38 electrons in a two-dimensional parabolic dot

N = 38 electrons have H = Σ½(pᵢ² + rᵢ²) + ΣV(rᵢⱼ) on ℝ², in oscillator units, with V = 1/r for each of 703 pair distances r. The ratio of the oscillator length to the effective Bohr radius is thus 1. E is the ground-state energy.

Bounds are rounded outwards (lower ones down, upper ones up). Gaps come from the printed numbers.

Filling shells gives 2 × 1 + 4 × 2 + 6 × 3 + 8 × 4 + 10 × 5 + 8 × 6 = 158 for V = 0, of which 157 is internal. Keeping fractions x of the internal kinetic energy and y of the trap leaves 157√(xy).

Tangent: convexity in r² gives 1/r ≥ 3/(2 × 3.85) − r²/(2 × 3.85³). Over 703 pairs that uses 38 × 1/3.85³ = 0.66589 of the trap, so E ≥ 1 + 157√0.33411 + 1054.5/3.85, at least 365.64.

Pairs: give them 0.1 of the kinetic energy and 0.71 of the trap, as 0.2p²/38 + 0.71r²/76 + 1/r each. Its levels are certified to be at least 0.4101 if even and 0.4105 if odd, and the Young diagram [2¹⁹] allows the most even pairs, (703 − 323)/2 = 190. So E ≥ 1 + 157√(0.9 × 0.29) + 190 × 0.4101 + 513 × 0.4105 ≥ 369.71. Giving them everything, as Hall and Post do, yields 348.96.

Onsager: centre a countercharge 38 on the centre of mass, ρ = 0, with surface density ∝ √(4.95² − ρ²). In the plane its potential is at least 28.5π(1 − ρ²/49.005)/4.95, and its self-energy is 433.2π/4.95. Spreading each electron on a sphere of radius 4.95/√114 costs at most √114/4.95. As field energy is positive, ΣV + 0.73821 × ½Σρᵢ² ≥ 1 × (412.405 − 81.965) up to rounding, so E ≥ 1 + 157√0.26179 + 330.440, at least 411.76.

From above, average the C(12, 8) determinants of least quanta at internal frequency Ω. By relative quanta q, with 1/r in units of √(πΩ/2):
q | pairs | ⟨1/r⟩ | product
0 | 2743/64 | 1 | 42.859
1 | 119487/704 | 1/2 | 84.863
2 | 84837/1408 | 1/2 | 30.127
3 | 14673/88 | 3/8 | 62.527
4 | 16755/352 | 3/8 | 17.850
5 | 39393/352 | 5/16 | 34.972
6 | 19089/704 | 5/16 | 8.473
7 | 4641/88 | 35/128 | 14.421
8 | 6993/704 | 35/128 | 2.716
9 | 9135/704 | 63/256 | 3.193
10 | 147/128 | 63/256 | 0.283
The sum is 302.284, so the energy is 1 + 78.5(Ω + 1/Ω) + 378.857√Ω, and Ω = 0.47 gives E ≤ 464.65.

Relative to the shift 464.65 − 158, the gaps are 32% for the tangent, 31% for pairs and 17% for Onsager, so 411.76 ≤ E ≤ 464.65.

For other N:
N | free | tangent point | tangent bound | radius | Onsager | Ω | upper
19 | 56 | 3.15 | 116.86 | 4.1 | 123.04 | 0.52 | 145.34
37 | 152 | 3.8 | 350.07 | 4.95 | 393.30 | 0.47 | 444.50
39 | 164 | 3.85 | 381.41 | 5 | 430.57 | 0.47 | 485.12
76 | 444 | 4.75 | 1139.91 | 6.1 | 1355.02 | 0.42 | 1478.02